Which of P, Q, G, T1 and T2 are needed: 8 electrons in 8 orbitals of germene with its H3–C–Ge–H5 dihedral at 45°

Germene (CH₄Ge, SMILES C=[GeH2]), turned about its C–Ge bond so that the dihedral H3–C–Ge–H5 is 45° (from 32°). Bond lengths in Å: C–Ge 1.80; C–H3 1.08; Ge–H6 1.50. We keep 8 electrons in 8 localized RHF/def2-SVP orbitals, and freeze the other 34. Filled in the mean field: 1 = σ(C–Ge), 2 = σ(C–H3), 3 = σ(Ge–H6), 4 = π(C–Ge). Empty: 5 = π*(C–Ge), 6 = σ*(Ge–H6), 7 = σ*(C–Ge), 8 = σ*(C–H3).

H = Σ h_pq E_pq + ½ Σ (pq|rs)(E_pq E_rs − δ_qr E_ps), where E_pq = a_p†a_q + b_p†b_q, and a and b annihilate up and down electrons. Our bounds are for this finite model, defined by these rounded integrals, with h_pq = h_qp, (pq|rs) = (qp|rs) = (rs|pq) and all others zero. Repulsion integrals under 15 were replaced by their mean field. All energies are in millihartree.
h11 = −3330, h22 = −3155, h33 = −2474, h44 = −2610, h55 = −2417, h66 = −1930, h77 = −2394, h88 = −2291, h12 = −142, h13 = −72, h15 = 42, h16 = −13, h17 = −294, h18 = −58, h23 = 23, h24 = 1, h26 = −12, h27 = −39, h28 = −332, h34 = 24, h36 = −112, h37 = 162, h45 = −338, h47 = −22, h56 = −37, h57 = 99, h58 = −29, h67 = 127, h68 = 47, h78 = −55
(11|11) = 602, (11|22) = 388, (11|33) = 263, (11|44) = 411, (11|55) = 387, (11|66) = 291, (11|77) = 490, (11|88) = 397, (22|22) = 695, (22|33) = 168, (22|44) = 354, (22|55) = 342, (22|66) = 197, (22|77) = 358, (22|88) = 638, (33|33) = 572, (33|44) = 237, (33|55) = 268, (33|66) = 486, (33|77) = 281, (33|88) = 169, (44|44) = 369, (44|55) = 356, (44|66) = 255, (44|77) = 366, (44|88) = 350, (55|55) = 367, (55|66) = 278, (55|77) = 366, (55|88) = 341, (66|66) = 457, (66|77) = 296, (66|88) = 195, (77|77) = 444, (77|88) = 366, (88|88) = 640
(12|12) = 16, (14|14) = 55, (15|15) = 20, (17|17) = 104, (18|18) = 20, (24|24) = 20, (25|25) = 20, (27|27) = 15, (28|28) = 151, (35|35) = 16, (36|36) = 112, (37|37) = 17, (45|45) = 111, (47|47) = 21, (56|56) = 15, (57|57) = 29, (58|58) = 15, (67|67) = 20, (78|78) = 17
(11|15) = −17, (11|16) = −16, (11|17) = 82, (11|27) = 20, (11|28) = 89, (11|36) = 43, (11|37) = −37, (11|45) = 70, (11|47) = 19, (11|57) = −16, (11|67) = −17, (22|12) = 23, (22|16) = −19, (22|17) = 98, (22|18) = 29, (22|26) = 45, (22|36) = 22, (22|37) = −23, (22|45) = 131, (22|57) = −33, (33|16) = 34, (33|17) = −38, (33|26) = −16, (33|28) = 21, (33|36) = −82, (33|45) = −53, (33|56) = 15, (33|67) = −24, (44|17) = 46, (44|28) = 64, (44|36) = 32, (44|37) = −21, (44|45) = 61, (55|17) = 41, (55|28) = 69, (55|36) = 33, (55|37) = −16, (55|45) = 44, (66|16) = 22, (66|17) = −34, (66|28) = 22, (66|36) = −69, (66|45) = −45, (66|67) = −15, (77|17) = 67, (77|28) = 82, (77|36) = 37, (77|37) = −25, (77|45) = 51, (88|12) = 15, (88|16) = −18, (88|17) = 107, (88|18) = 21, (88|26) = 40, (88|36) = 22, (88|37) = −24, (88|45) = 130, (88|57) = −30
(12|18) = 15, (14|17) = 17, (14|25) = 15, (14|45) = 25, (14|57) = 29, (15|47) = 16, (17|28) = 43, (17|45) = 77, (17|57) = −15, (18|78) = 15, (24|25) = 19, (25|58) = 16, (26|45) = 15, (28|45) = 43, (28|68) = 15

We want the energy E of the lowest singlet to within 3. In which order should the standard conditions be added, and which make others redundant? The variational 2-RDM (two-electron reduced density matrix) lower bound, or bootstrap, is a semidefinite program. Its unknowns are the one- and two-body moments (expectation values), and it minimizes ⟨H⟩ under conditions that the true state meets. The moments that it finds, the minimizer, need not be those of any state. They can be taken real, and averaged over spin rotations. They obey the sum rules ⟨N⟩ = 8, ⟨E_pq N⟩ = 8⟨E_pq⟩ and ⟨S²⟩ = 0, with ⟨b_p†a_q S₊⟩ = 0 since S₊ = Σ a_p†b_p annihilates a singlet. The usual conditions are ⟨O†O⟩ ≥ 0 for every O that removes two electrons (the P condition), adds two (Q) or moves one (G), and each splits into a singlet and a triplet block by the spin of O. We start with Q alone. We leave aside doublet T2, which is by far the largest block. At each step we try several further conditions, and keep the cheapest that meets the target, or else the cheapest that gains at least three quarters as much as the best.

For orbital 1, say, α1 = a1†a1, β1 = b1†b1, α1′ = 1 − α1, n1 = E11, m1 = 2 − n1, S1 is its spin, and z1, s1 and d1 project on zero, single and double occupation. A configuration lists the number of electrons in each orbital. The upper bound comes from a truncated configuration-interaction (CI) trial state, here multireference CISD (up to two electrons moved from 22220000 or 22202000), at −13872.884. Its main configurations, with their weights rounded down, are 22220000 91.9%, 22202000 4.8%, 12211010 0.87%, 22020200 0.68%, 20220002 0.62%, 02220020 0.33%. We build several such states with the help of full CI, which is affordable here, and pick one with a small error. Full CI also guides the search, by showing how much is left to gain. Numbers are computed in floating point unless they are called proved. Proved bounds are rounded outwards. Unproved energies and gains can be off by 1 in their last digit, as we round them so that they add up. Working uses the printed numbers, an expectation value given without working uses the unrounded moments, and a 0 may be a small number rounded.

Step 1. Q alone gives −18012.083, which leaves a gap of 4139.199. We show a few of the moments, rounded, in units of 10⁻³. We mostly pick ones that differ a lot from the trial state's, or that a test below depends on.
moment | meaning | trial state | minimizer
d6 | σ*(Ge–H6) doubly occupied | 7 | −2901
d8 | σ*(C–H3) doubly occupied | 7 | −2822
n7 | electrons in σ*(C–Ge) | 19 | 1978
n6n8 | electrons in σ*(Ge–H6) times electrons in σ*(C–H3) | 0 | 14664
S6·S8 | spin correlation of σ*(Ge–H6) and σ*(C–H3) | 0 | −2797
E62 | an electron from σ(C–H3) to σ*(Ge–H6) | −3 | 263
E82 | an electron from σ(C–H3) to σ*(C–H3) | 2 | −759
Against the trial state, the minimizer changes the terms of H that move no electrons by −3721.17. Among the others, it saves most on moving an electron from σ(C–H3) to σ*(C–H3) (−267.12), then an electron from σ(C–H3) to σ*(Ge–H6) (−102.36), then an electron from σ(C–Ge) to σ*(Ge–H6) (−83.60).

To find the numbered tests, we scan thousands of simple inequalities at the minimizer, and pick a few that it breaks, favouring short ones with a large estimated gain.

(1) X = n8 − n6 takes integer values, so X² ≥ X.
⟨X⟩ = ⟨n8 − n6⟩ = −1822 − (−1907) = 85
⟨X²⟩ = ⟨n6 + n8 + 2 d6 + 2 d8 − 2 n6n8⟩ = −1907 + (−1822) + 2(−2901) + 2(−2822) − 2(14664) = −44503
⟨½X(X − 1)⟩ = ½(−44503) − ½(85) = −22294, which is impossible. The trial state gives 29.2.

Erdahl's T1 condition is ⟨O†O + OO†⟩ ≥ 0 for any sum O of products of three annihilators. The three-body terms cancel. T2 is like T1, but for products of a creator followed by two annihilators. Doublet or quartet limits O to that spin.
A condition's cost is its number of Lagrange multipliers: one for an equation or inequality, and r(r + 1)/2 for each spin block with r rows, which makes 6304 for P, Q and G. Its least eigenvalue is that of its matrix at the current minimizer, in the moments' units, with a row for each distinct product of operators. Its gain is the rise in the bound when we add it and solve again.
condition | cost | least eigenvalue | gain
singlet P | 666 | −2999 | 3070.826
triplet P | 406 | −1000 | 2888.679
singlet G | 2080 | −11997 | 4112.382
triplet G | 2080 | −5998 | 3463.953
doublet T1 | 14196 | −2999 | 4022.417
quartet T1 | 1596 | −1000 | 2821.924
quartet T2 | 25200 | −5998 | 3991.911
We keep singlet G, and the gap falls to 26.817.

Step 2.
moment | meaning | trial state | minimizer
z3 | σ(Ge–H6) empty | 8 | 24
m2n5 | holes in σ(C–H3) times electrons in π*(C–Ge) | 4 | 56
m2n8 | holes in σ(C–H3) times electrons in σ*(C–H3) | 29 | 48
m3n5 | holes in σ(Ge–H6) times electrons in π*(C–Ge) | 3 | 57
E82² | a pair from σ(C–H3) to σ*(C–H3) | −160 | −286
With K = n5 + n6 + n7 + n8 electrons excited, ⟨K(K − 1)⟩/⟨K⟩ would be 1 for double excitations alone. It is 1.07 in the trial state and 2.39 in the minimizer, whose excitations come in larger bunches.

(2) This tests a diagonal element of T1 on σ(C–Ge), σ(C–H3) and σ*(C–H3), with u = a1a2a8, writing (u,v) for ⟨u†v + vu†⟩.
(u,u) = ⟨α1α2α8 + α1′α2′α8′⟩ = ⟨α8 + α1′α2′ − α1′α8 − α2′α8⟩ = 9 + 3 − 3 − 16 = −7, which is impossible. The trial state gives 0.1.

(3) An odd number of electrons in σ(C–Ge) leaves a net spin. With Y = m1 − 1 and T = S1 − 2 S3, Y + 2Tz is odd, so its square is at least 1, and averaging over rotations gives 3Y² + 4T² ≥ 3.
⟨Y²⟩ = ⟨1 − m1 + 2 z1⟩ = 1000 − 27 + 2(12) = 997
⟨T²⟩ = ⟨¾ s1 + 3 s3 − 4 S1·S3⟩ = ¾(3) + 3(−19) − 4(4) ≈ −71
⟨3Y² + 4T² − 3⟩ = 3(997) + 4(−71) − 3000 = −293, which is impossible. The trial state gives 6.3.

condition | cost | least eigenvalue | gain
singlet P | 666 | −64 | 8.159
triplet P | 406 | −7.6 | 5.696
triplet G | 2080 | −22 | 15.847
doublet T1 | 14196 | −67 | 19.470
quartet T1 | 1596 | −9.7 | 7.667
quartet T2 | 25200 | −44 | 21.285
We keep doublet T1, and the gap falls to 7.347.

Step 3. The unit is now 10⁻⁴.
moment | meaning | trial state | minimizer
m2n5 | holes in σ(C–H3) times electrons in π*(C–Ge) | 43 | 300
m3n5 | holes in σ(Ge–H6) times electrons in π*(C–Ge) | 27 | 312
S2·S8 | spin correlation of σ(C–H3) and σ*(C–H3) | −18 | −55
E63² | a pair from σ(Ge–H6) to σ*(Ge–H6) | −1673 | −1965
E82² | a pair from σ(C–H3) to σ*(C–H3) | −1605 | −1858
⟨K(K − 1)⟩/⟨K⟩ is 1.51, against 1.07 in the trial state.

(4) This tests the amplitude for moving a pair from σ(C–H3) to σ*(C–H3) with the G operators u = b2†a8 and v = b8†a2.
⟨u†u⟩ = ⟨β2′α8⟩ = 43
⟨v†v⟩ = ⟨α2β8′⟩ = ⟨1 − α2′ − β8 + α2′β8⟩ = 10000 − 116 − 67 + 43 = 9860
⟨u†v⟩ = ⟨−a8†b8†b2a2⟩ = 929
For O = 11u − v, ⟨O†O⟩ = 121(43) + 9860 − 22(929) = −5375, which is impossible. The trial state gives 353.

(5) This tests the amplitude for moving an electron from π(C–Ge) to π*(C–Ge) with the T1 operators u = a2a4a8 and v = a2a5a8.
(u,u) = ⟨α2α4α8 + α2′α4′α8′⟩ = ⟨α8 + α2′α4′ − α2′α8 − α4′α8⟩ = 67 + 19 − 79 − 18 = −11, which is already impossible
(v,v) = ⟨α2α5α8 + α2′α5′α8′⟩ = ⟨α2′ − α2′α5 − α2′α8 + α5α8⟩ = 116 − 75 − 79 + 33 = −5, which is already impossible
(u,v) = ⟨−a5†a4α2′ + a5†a4α8⟩ = −9 + 1 = −8
For O = u + v, (O,O) = −11 + (−5) + 2(−8) = −32, which is impossible. The trial state gives 3.1.

condition | cost | least eigenvalue | gain
singlet P | 666 | −79 | 3.073
triplet P | 406 | −16 | 0.760
triplet G | 2080 | −51 | 3.436
quartet T1 | 1596 | −24 | 1.072
quartet T2 | 25200 | −32 | 2.463
We keep singlet P, and the gap falls to 4.274.

Step 4. The unit is now 10⁻⁵.
moment | meaning | trial state | minimizer
d8 | σ*(C–H3) doubly occupied | 678 | 777
m2m3 | holes in σ(C–H3) times holes in σ(Ge–H6) | 2 | 1450
m2n5 | holes in σ(C–H3) times electrons in π*(C–Ge) | 428 | 1094
m2n6 | holes in σ(C–H3) times electrons in σ*(Ge–H6) | 42 | 1541
E71E54 | electrons from σ(C–Ge) to σ*(C–Ge) and from π(C–Ge) to π*(C–Ge) | −16058 | −17535
Against the trial state, the minimizer changes the terms of H that move no electrons by +9.39. Among the others, it saves most on moving two electrons from σ(C–Ge) and π(C–Ge) to π*(C–Ge) and σ*(C–Ge) (−2.67), then a pair from σ(Ge–H6) to σ*(Ge–H6) (−1.92), then a pair from σ(C–Ge) to σ*(C–Ge) (−1.69).
⟨K(K − 1)⟩/⟨K⟩ is 1.59, against 1.07 in the trial state.

(6) This tests the amplitude for moving an electron from π(C–Ge) to π*(C–Ge) with the T1 operators u = a2a4a8, v = a2a5a8 and w = a2a7a8.
(u,u) = ⟨α2α4α8 + α2′α4′α8′⟩ = ⟨α8 + α2′α4′ − α2′α8 − α4′α8⟩ = 899 + 209 − 871 − 250 = −13, which is already impossible
(v,v) = ⟨α2α5α8 + α2′α5′α8′⟩ = ⟨α2′ − α2′α5 − α2′α8 + α5α8⟩ = 975 − 285 − 871 + 176 = −5, which is already impossible
(w,w) = ⟨α2α7α8 + α2′α7′α8′⟩ = ⟨α2′ − α2′α7 − α2′α8 + α7α8⟩ = 975 − 171 − 871 + 126 = 59
(u,v) = ⟨−a5†a4α2′ + a5†a4α8⟩ = −20 + (−35) = −55
(u,w) = ⟨−a7†a4α2′ + a7†a4α8⟩ = −1 + 2 = 1
(v,w) = ⟨−a7†a5α2′ + a7†a5α8⟩ = −(−51) + (−8) = 43
For O = 4u + 4v − w, (O,O) = 16(−13) + 16(−5) + 59 + 32(−55) − 8(1) − 8(43) = −2341, which is impossible. The trial state gives 508.

(7) This tests the amplitude for moving an electron from σ(C–H3) to σ*(C–H3) with the T2 operators u = b8†a2a8 and v = b2†a2a8.
(u,u) = ⟨α2α8β8′ + α2′α8′β8⟩ = ⟨α8 − α2′α8 + α2′β8 − α8β8⟩ = 899 − 871 + 711 − 777 = −38, which is already impossible
(v,v) = ⟨α2β2′α8 + α2′β2α8′⟩ = ⟨α2′ − α2′β2′ − α2′α8 + β2′α8⟩ = 975 − 796 − 871 + 711 = 19
(u,v) = ⟨b8†b2α2′ − b8†b2α8⟩ = −29 − 6 = −35
For O = 2u + v, (O,O) = 4(−38) + 19 + 4(−35) = −273, which is impossible. The trial state gives 57.

condition | cost | least eigenvalue | gain
triplet P | 406 | −6.0 | 0.002
triplet G | 2080 | −126 | 0.704
quartet T1 | 1596 | −116 | 0.451
quartet T2 | 25200 | −193 | 1.173
The last addition has cut the gain of triplet P from 0.760 to 0.002. We keep quartet T2, and the gap falls to 3.101.

Step 5. The unit is now 10⁻⁴.
moment | meaning | trial state | minimizer
m2m3 | holes in σ(C–H3) times holes in σ(Ge–H6) | 0 | 159
m2n6 | holes in σ(C–H3) times electrons in σ*(Ge–H6) | 4 | 160
n6n8 | electrons in σ*(Ge–H6) times electrons in σ*(C–H3) | 0 | 145
E63² | a pair from σ(Ge–H6) to σ*(Ge–H6) | −1673 | −1827
E71E54 | electrons from σ(C–Ge) to σ*(C–Ge) and from π(C–Ge) to π*(C–Ge) | −1606 | −1780
⟨K(K − 1)⟩/⟨K⟩ is 1.52, against 1.07 in the trial state.

condition | cost | least eigenvalue | gain
triplet P | 406 | −0.09 | 0.000
triplet G | 2080 | −6.0 | 0.122
quartet T1 | 1596 | −2.2 | 0.038
We keep triplet G, and the gap falls to 2.979.

That meets the target. Have later blocks made earlier ones redundant? We try without each, as long as one of P, Q and G stays whole to keep the moments bounded.
without | cost saved | gap
singlet Q | 666 | 3.263
triplet Q | 406 | 2.980
singlet G | 2080 | 41.653
doublet T1 | 14196 | 3.622
singlet P | 666 | 3.401
quartet T2 | 25200 | 3.570
triplet G | 2080 | 3.101
We drop triplet Q, the most costly that the target can spare.

without | cost saved | gap
singlet Q | 666 | 3.268
doublet T1 | 14196 | 3.622
singlet P | 666 | 3.427
quartet T2 | 25200 | 3.574
The target needs each of these.

T2′ extends T2 by letting each of its two squares add its own single annihilators, on any of the same orbitals, to O.
We are left with singlet Q, singlet G, doublet T1, singlet P, quartet T2 and triplet G, which cost 44888 and leave 2.980. For comparison, P, Q and G leave 8.109, and all nine blocks leave 2.938. Adding all of T2′ to those, at a cost of 164856, would leave 1.307.

For the conditions that we kept, the Lagrange multipliers write H as a constant plus terms with nonnegative expectation values (a sum-of-squares certificate, too long to print). Rounding them and the trial state, checking in exact arithmetic and rounding the result outwards proves −13875.864 ≤ E ≤ −13872.883.
Evaluating the certificate in the trial state shows where the remaining gap is, rounded so as to add up: 0.219 in singlet Q, 1.521 in singlet G, 0.390 in doublet T1, 0.216 in singlet P, 0.439 in quartet T2 and 0.195 in triplet G. Full CI gives −13874.005, so 1.121 of the gap is the trial state's own error.